Testing six moments of three qubits

X, Y, Z are Pauli matrices. Does any state have these means?
  (a) ⟨X₃⟩ = 0.2, ⟨Z₃⟩ = −0.2, ⟨Y₁Y₃⟩ = 0.9, ⟨X₁Z₂Z₃⟩ = 0.5, ⟨Z₁Z₂X₃⟩ = 0.2, ⟨Z₁Z₂Z₃⟩ = −0.8
  (b) ⟨X₃⟩ = −0.7, ⟨Z₃⟩ = −0.1, ⟨Y₁Y₃⟩ = −0.8, ⟨X₁Z₂Z₃⟩ = −0.2, ⟨Z₁Z₂X₃⟩ = 0.8, ⟨Z₁Z₂Z₃⟩ = 0.1
  (c) ⟨X₃⟩ = −0.7, ⟨Z₃⟩ = 0.2, ⟨Y₁Y₃⟩ = −0.5, ⟨X₁Z₂Z₃⟩ = 0.4, ⟨Z₁Z₂X₃⟩ = −0.9, ⟨Z₁Z₂Z₃⟩ = 0.6
  (d) ⟨X₃⟩ = 0.1, ⟨Z₃⟩ = −0.7, ⟨Y₁Y₃⟩ = 0.5, ⟨X₁Z₂Z₃⟩ = −0.7, ⟨Z₁Z₂X₃⟩ = −0.8, ⟨Z₁Z₂Z₃⟩ = 0.3

(a) For A = x₁·X₁ + x₂·Z₁ + x₃·Z₁X₃ + x₄·Z₂Z₃ + x₅·iZ₁Y₃ with real x, every state has ⟨A†A⟩ = xᵀMx ≥ 0. Here Mᵢⱼ is the real part of ⟨Oᵢ†Oⱼ⟩, for the operators O in A:
  M₁₁ = 1; M₁₂ = 0; M₁₃ = 0; M₁₄ = ⟨X₁Z₂Z₃⟩; M₁₅ = ⟨Y₁Y₃⟩
  M₂₂ = 1; M₂₃ = ⟨X₃⟩; M₂₄ = ⟨Z₁Z₂Z₃⟩; M₂₅ = 0
  M₃₃ = 1; M₃₄ = 0; M₃₅ = −⟨Z₃⟩
  M₄₄ = 1; M₄₅ = ⟨Z₁Z₂X₃⟩
  M₅₅ = 1
With the given numbers, M = [[1, 0, 0, 0.5, 0.9], [0, 1, 0.2, −0.8, 0], [0, 0.2, 1, 0, 0.2], [0.5, −0.8, 0, 1, 0.2], [0.9, 0, 0.2, 0.2, 1]]. No principal 2 × 2 minor is negative. Completing squares,
  10xᵀMx = (2/5)(5x₂ + x₃ − 4x₄)² + (1/10)(10x₁ + 5x₄ + 9x₅)² + (1/110)(16x₃ + 11x₄ − 25x₅)² + (1/220)(40x₃ + 31x₅)² − (163/20)x₅².

The squared forms are independent, so a negative coefficient makes xᵀMx negative for some x, and no state has these means. For example, A = 2X₁ − 2Z₁ + Z₁X₃ − 2Z₂Z₃ − 2iZ₁Y₃ demands 17 − 8⟨X₁Z₂Z₃⟩ − 8⟨Y₁Y₃⟩ − 4⟨X₃⟩ + 8⟨Z₁Z₂Z₃⟩ + 4⟨Z₃⟩ + 8⟨Z₁Z₂X₃⟩ ≥ 0, but 17 − 8·0.5 − 8·0.9 − 4·0.2 + 8·(−0.8) + 4·(−0.2) + 8·0.2 = −0.6.

(b) With the given numbers, M = [[1, 0, 0, −0.2, −0.8], [0, 1, −0.7, 0.1, 0], [0, −0.7, 1, 0, 0.1], [−0.2, 0.1, 0, 1, 0.8], [−0.8, 0, 0.1, 0.8, 1]]. Completing squares,
  10xᵀMx = (2/5)(5x₁ − x₄ − 4x₅)² + (1/10)(10x₂ − 7x₃ + x₄)² + (1/90)(5x₃ + 32x₄ + 18x₅)² + (1/39060)(434x₃ − 97x₄)² − (1839/868)x₄².

No state has these means: A = 2X₁ − 2Z₂Z₃ + 3iZ₁Y₃ demands 17 − 8⟨X₁Z₂Z₃⟩ + 12⟨Y₁Y₃⟩ − 12⟨Z₁Z₂X₃⟩ ≥ 0, but 17 − 8·(−0.2) + 12·(−0.8) − 12·0.8 = −0.6.

(c) With the given numbers, M = [[1, 0, 0, 0.4, −0.5], [0, 1, −0.7, 0.6, 0], [0, −0.7, 1, 0, −0.2], [0.4, 0.6, 0, 1, −0.9], [−0.5, 0, −0.2, −0.9, 1]]. Completing squares,
  10xᵀMx = (1/10)(10x₁ + 4x₄ − 5x₅)² + (1/10)(10x₂ − 7x₃ + 6x₄)² + (1/30)(−4x₃ − 14x₄ + 15x₅)² + (1/4110)(137x₃ + 70x₄)² − (2004/685)x₄².

No state has these means: A = 2Z₁ + Z₁X₃ − 2Z₂Z₃ − 2iZ₁Y₃ demands 13 + 4⟨X₃⟩ − 8⟨Z₁Z₂Z₃⟩ + 4⟨Z₃⟩ + 8⟨Z₁Z₂X₃⟩ ≥ 0, but 13 + 4·(−0.7) − 8·0.6 + 4·0.2 + 8·(−0.9) = −1.

(d) With the given numbers, M = [[1, 0, 0, −0.7, 0.5], [0, 1, 0.1, 0.3, 0], [0, 0.1, 1, 0, 0.7], [−0.7, 0.3, 0, 1, −0.8], [0.5, 0, 0.7, −0.8, 1]]. Completing squares,
  10xᵀMx = (1/10)(10x₁ − 7x₄ + 5x₅)² + (1/10)(10x₂ + x₃ + 3x₄)² + (3/140)(−x₃ + 14x₄ − 15x₅)² + (1/2100)(187x₃ + 75x₅)² − (508/75)x₃².

No state has these means: A = Z₁X₃ − 2Z₂Z₃ − 2iZ₁Y₃ demands 9 + 4⟨Z₃⟩ + 8⟨Z₁Z₂X₃⟩ ≥ 0, but 9 + 4·(−0.7) + 8·(−0.8) = −0.2.